Weighted clusters for the spin-1/2 ring-exchange model on the bilayer prismatic pentagonal lattice, J = (1, 1, 1, 1, 1), K = 0.2

Spins 1/2 sit on the infinite bilayer prismatic pentagonal lattice. Its 2D cell has six sites (A1, A2, B1 to B4), and B3(−1,0) is B3 shifted by (−1,0) cells. Each cell's 13 bonds form five symmetry classes:
class 1, J₁ = 1: B1–B3, B1–B3(−1,0), B2–B4, B2–B4(−1,0) (in a layer, making chains)
class 2, J₂ = 1: A1–B2, A1–B4(0,−1), A2–B1, A2–B3(0,−1) (in a layer, making three-site paths)
class 3, J₃ = 1: A1–A1(1,0), A2–A2(1,0) (in a layer, making chains)
class 4, J₄ = 1: B1–B2, B3–B4 (rungs, making dimers)
class 5, J₅ = 1: A1–A2 (rungs, making dimers)
H = Σ J Sᵢ·Sⱼ + K Σ R counts each bond once, with K = 0.2 and ħ = 1. Each cell has a term R on the ring A1–A1(1,0)–A2(1,0)–A2. It is the cyclic permutation of the four spins plus its inverse. Bound the ground-state energy per site, e.

Bounds are rounded outwards (lower ones down, upper ones up). Unless stated otherwise, gaps and percentages come from the printed numbers.

Let c₁, c₂, c₃, c₄, c₅ be the means of ⟨S·S⟩ over each class and r that of ⟨R⟩ over the rings. Then e = (2/3)c₁ + (2/3)c₂ + (1/3)c₃ + (1/3)c₄ + (1/6)c₅ + (1/30)r. One bond has S·S = −3/4, 1/4 at total spin 0, 1, with levels −0.75, 0.25. R lies between −2 and 2. Term by term, e ≥ −(13/6) × 0.75 − (1/6) × 0.4 > −1.6917.

Any state bounds e from above. These repeat a unit along the given cell vectors, perhaps with commuting or disjoint gates on top, so that interval arithmetic can evaluate them on the infinite lattice.
optimized unit | repeated by | e ≤
24 unentangled spins | (2,0) (1,−2) | −0.4440
two 12-site clusters | (2,0) (0,2) | −0.5713
one 16-site and one 8-site cluster joined by three 4-site and four 3-site gates | (2,0) (1,−2) | −0.6068

For Anderson's cluster bound, spread one cell's total couplings, 4 for c₁, 4 for c₂, 2 for c₃, 2 for c₄, 1 for c₅ and 0.2 for r, over the matching terms in a cluster, to make an operator W. Averaged over its symmetry copies, ⟨W⟩ = 6e in the ground state, so e ≥ λ/6 for its lowest eigenvalue λ. The weights can be tuned, and other terms added with weights that cancel over equivalent places, since neither changes that average. These are five of 35 clusters tried with tuned weights, each the best trade-off of bound and simplicity in its size range, except III, picked as a weaker contrast:
I, a class-4 bond with four of its six neighbours and four further sites: B1, B2, B3, B4, B3(−1,0), B4(−1,0), A1(0,1), A2(0,1), A1(−1,1), A2(−1,1)
II, a pentagon with seven of its twelve neighbours: A1, B2, B4, B2(1,0), A1(1,0), B3, B1, B1(1,0), A2, A2(1,0), B4(1,0), B4(−1,0)
III, a class-3 bond with six of its eight neighbours and four further sites: A1, A1(1,0), A2, A2(1,0), B2, B2(1,0), B4(0,−1), B4(1,−1), B4, B2(1,−1), B3, B1(1,−1)
IV, a pentagon with seven of its twelve neighbours and one further site: A1, B2, B4, B2(1,0), A1(1,0), B3, A2(0,1), B1, B1(1,0), A2, A2(1,0), B4(1,0), B4(−1,0)
V, a square with its eight neighbours and four further sites: B1, B2, B4, B3, B1(1,0), B2(1,0), B3(−1,0), B4(−1,0), A1, A2, A1(0,1), A2(0,1), A1(1,0), A2(1,0), A1(−1,1), A2(−1,1)

The table has certified lower bounds on e, with the number of free weights in brackets. The gap is from a row's best bound to the best trial state's energy, relative to 0.6151, that state's depth below the infinite-temperature energy 1/120.
cluster | sites | bonds by class | equal weights | tuned weights | added pair terms | added four-site terms | gap | seconds
I | 10 | 4+4+2+3+2 | −0.7644 | −0.7555 (1) | none free | none free | 24% | 0.2
II | 12 | 6+4+2+3+2 | −0.7823 | −0.7275 (5) | −0.6996 (17) | not run | 15% | 0.7
III | 12 | 4+4+2+2+2 | −0.8521 | −0.7832 (1) | −0.7617 (4) | −0.7561 (28) | 24% | 1
IV | 13 | 6+5+2+3+2 | −0.7655 | −0.7228 (6) | −0.6981 (22) | not run | 15% | 2
V | 16 | 6+8+4+4+4 | −0.7291 | −0.7105 (4) | −0.6933 (14) | not run | 14% | 22
On V, tuned weights close 15% of the gap from −0.7291 and added pair terms 14%.

Number the sites of V from 1 to 16. Each row's terms share its weight evenly.
for | terms | equal weight | mean in a ground state of that W | tuned weight
c₁ | 1–4, 2–3 | 4/3 | −0.073 | 2
c₁ | 1–7, 2–8, 3–6, 4–5 | 8/3 | −0.422 | 2
c₂ | 1–10, 2–9, 3–11, 4–12 | 2 | −0.365 | 2.7
c₂ | 5–14, 6–13, 7–16, 8–15 | 2 | −0.362 | 1.3
c₃ | 9–13, 10–14, 11–15, 12–16 | 2 | −0.383 | 2
c₄ | 1–2, 3–4 | 1 | −0.340 | 1.6
c₄ | 5–6, 7–8 | 1 | −0.329 | 0.4
c₅ | 9–10, 11–12 | 0.5 | −0.267 | 0.4
c₅ | 13–14, 15–16 | 0.5 | −0.262 | 0.6
r | 9–13–14–10, 15–11–12–16 | 0.2 | 0.018 | 0.2
Equal weights let c₁ be −0.422 on 1–7 but −0.073 on the equivalent 1–4. Tuning gives these two terms the weights 0.50 and 1.0, and both means become −0.245 in a mixture of the tuned W's lowest states. For total Sᶻ = 0, 1, 2, 3, 4, W's lowest levels are −4.2641, −4.1748, −4.0348, −3.5847, −3.0981, and no other sector goes below the least of them. With these rounded weights, interval Cholesky factorization proves W ≥ −4.2642, so e ≥ −0.7107. The table's −0.7105 comes from a separate certificate, with the weights tuned to seven decimals.

That optimum still tells apart operators that the lattice makes equivalent. Added terms equalize the sets (a), (b) and (c) in turn, each the best of up to four tried, using five of the ten further free weights.
set | added terms | mean just before its turn | weight
(a) | S·S on 1–12, 2–11, 3–9, 4–10 | 0.071 | 0.35
(a) | S·S on 1–16, 2–15, 3–13, 4–14 | 0.047 | −1.13
(a) | S·S on 5–12, 6–11, 7–10, 8–9 | 0.183 | 0.78
(b) | S·S on 1–13, 2–14, 3–16, 4–15 | −0.122 | 0.48
(b) | S·S on 5–9, 6–10, 7–11, 8–12 | −0.145 | −0.48
(c) | S·S on 1–11, 2–12, 3–10, 4–9 | −0.056 | 0.12
(c) | S·S on 1–15, 2–16, 3–14, 4–13 | −0.056 | 0.32
(c) | S·S on 5–11, 6–12, 7–9, 8–10 | −0.089 | −0.44
The ten earlier weights are now 2.17, 1.83, 3.25, 0.75, 2, 2.05, −0.05, 0.35, 0.65, 0.2. With this rounding, W ≥ −4.1660, so e ≥ −0.6944, a gain of 0.0163. With unrounded weights, the three steps bring 88.8%, 3.6% and 7.6% of the gain. The table's −0.6933 comes from a separate certificate, with all 14 free weights tuned to seven decimals.

The best lower bound is the table's entry for V with added pair terms, whose certificate isn't printed. So −0.6933 ≤ e ≤ −0.6068, which is 0.1628 to 0.2493 below the unentangled state's −0.4440. Diagonalizing 18 sites with periods (2,−1) (1,1) gives an uncertified −0.6380.
uncertified mean | optimum of cluster V | best trial state | difference × coefficient in e
c₁ | −0.1846 | −0.2642 | −0.0531
c₂ | −0.4617 | −0.2545 | 0.1381
c₃ | −0.2917 | −0.2168 | 0.0250
c₄ | −0.3546 | −0.4040 | −0.0165
c₅ | −0.3235 | −0.3290 | −0.0009
r | 0.2126 | 0.0225 | −0.0063
The last column adds up to 0.0863, which differs from cluster V's gap of 0.0865 owing to rounding.

Retuning cluster IV, without added terms, at other values of K gives these bounds, beside some of its uncertified means:
K | e ≥ | r
−0.4 | −0.8391 | 1.62
−0.2 | −0.7881 | 1.42
0 | −0.7459 | 1.07
0.4 | −0.7466 | −1.27
0.6 | −0.7945 | −1.56
1 | −0.9073 | −1.79